Enclosing the natural occupation numbers of the fluorenone radical anion

The fluorenone radical anion, C₁₃H₈O⁻, has the SMILES O=C1c2ccccc2-c2ccccc12 when neutral, whose order numbers its heavy atoms. It is held planar, with these (y, z) in Å and their images under y → −y: O1 (0, −3.09), C2 (0, −1.83), C3 (−1.16, −0.93), C4 (−2.53, −1.23), C5 (−3.46, −0.20), C6 (−3.04, 1.15), C7 (−1.67, 1.47), C8 (−0.73, 0.44). Hydrogens lie on the outer bisectors, with C–H = 1.09 Å. Ĥ is the Coulomb Hamiltonian of 15 π electrons (80 more are frozen) in 10 orbitals: π₁² π₂² π₃² π₄² π₅² π₆² π₇² π₈¹ of Hartree–Fock (ROHF) in 6-31G, and the lowest 2 of the 6 virtual π combinations closest to the STO-3G space. Its rounded integrals define a finite-basis problem, not the continuum one. Energies are in mEh, with totals counted from E(ROHF) = −571.604 Eh. The spin-averaged Fock levels are π₁ −403 (13% each on C8 and C9), π₂ −343, π₃ −315 (36% on O1), π₄ −241 (17% each on C12 and C5), π₅ −193, π₆ −187 (17% on O1), π₇ −136, π₈ 103 (31% on O1), π₉ 336 (16% each on C10 and C7) and π₁₀ 368. Percentages are uncertified weights of orbitals on atoms and, below, of vectors in excitations i → a of the ROHF determinant (only the largest are listed).

ψ is the lowest of 1660 ²B₁ states (in C₂v), and n₁ ≥ … ≥ n₁₀ are the eigenvalues of its spin-summed one-electron density matrix. Given sharp floors L under its energy and β under the next level, bound them from the energies E and occupations of trial states φ: configuration interaction truncated by excitation rank. Bounds are rounded outwards. Widths are taken from the printed bounds; other table entries, intermediate steps and diagnostics use unrounded values.

As an exception, sums of occupations come from their rounded bounds. The margin (±) from Weyl's inequality is rounded up.

The second ²B₁ level (81% π₈ → π₉), rounded down, is β = 126. A verified Cholesky factorization of Ĥ − β plus a rank-one term proves that only ψ lies below it (this step needs the whole matrix, and is not timed below). A converged Temple bound gives L ≈ −29.68548. By Eckart, the angle between φ and ψ has sin²θ ≤ (E − L)/(β − L). Half of any orbital's occupation is a probability, sin²α, and no measurement separates two states by more than their angle, so α moves by at most θ. By min–max this holds for each n_k.

CISD lies 0.88282 above L, so θ ≤ arcsin √(0.88282/155.685) ≈ 0.07538. Its n₉ = 0.0301 has α = 0.1230, so ψ's lies between 2 sin²(0.1230 − θ) and 2 sin²(0.1230 + θ), in [0.004, 0.078]. Its n₇ = 1.9823 has α = 1.4766, so ψ's lies between 2 sin²(1.4766 − θ) and 2 sin²(1.4766 + θ), in [1.943, 2]. Weyl's inequality with the trace distance gives only n₉ = 0.0301 ± 0.151, which does not even prove it positive. The last column divides by the uncertified true n₉ = 0.0329.
φ | dimension | ms to find φ | E − L | θ ≤ | true θ (uncertified) | n₇ of φ | of ψ | n₉ of φ | of ψ | width/n₉
ROHF | 1 | <0.1 | 29.7 | 0.452 | 0.20 | 2 | [1.618, 2] | 0 | [0, 0.382] | 12
CIS | 20 | 0.2 | 28.2 | 0.440 | 0.19 | 1.9973 | [1.580, 2] | 0.0027 | [0, 0.420] | 13
CISD | 193 | 2 | 0.883 | 0.0754 | 0.027 | 1.9823 | [1.943, 2] | 0.0301 | [0.004, 0.078] | 2.2
CISDT | 744 | 47 | 0.363 | 0.0483 | 0.016 | 1.9816 | [1.958, 1.996] | 0.0318 | [0.012, 0.061] | 1.5
CISDTQ | 1412 | 280 | 0.00244 | 0.00396 | 0.0011 | 1.9808 | [1.9792, 1.9824] | 0.0329 | [0.0309, 0.0350] | 0.12

With CISDTQ's θ ≤ 0.00396:
occupation | φ's natural orbital | in φ | α | in ψ
n₁ | 49% π₁ | 1.9987 | 1.5449 | [1.99821, 1.99904]
n₂ | 49% π₃ | 1.9979 | 1.5384 | [1.9973, 1.9984]
n₃ | 99% π₂ | 1.9979 | 1.5381 | [1.9973, 1.9984]
n₄ | 91% π₄ | 1.9903 | 1.5011 | [1.9891, 1.9914]
n₅ | 68% π₇ | 1.9823 | 1.4767 | [1.9808, 1.9838]
n₆ | 88% π₆ | 1.9819 | 1.4755 | [1.9803, 1.9834]
n₇ | 68% π₅ | 1.9808 | 1.4727 | [1.9792, 1.9824]
n₈ | 100% π₈ | 1.0050 | 0.7879 | [0.997, 1.013]
n₉ | 100% π₉ | 0.0329 | 0.1286 | [0.0309, 0.0350]
n₁₀ | 100% π₁₀ | 0.0323 | 0.1275 | [0.0303, 0.0344]

The weak occupations, from n₉ on, add up to [0.0612, 0.0694], while 15 less the others gives [0.050, 0.081]. Between 0.02 and 1.98, a common rule for choosing active orbitals, lie n₈ to n₁₀, and n₇ remains undecided. Lowering L by 0.1 would widen n₉ to [0.021, 0.048], by 1 to [0.004, 0.086] and by 10 to [0, 0.271].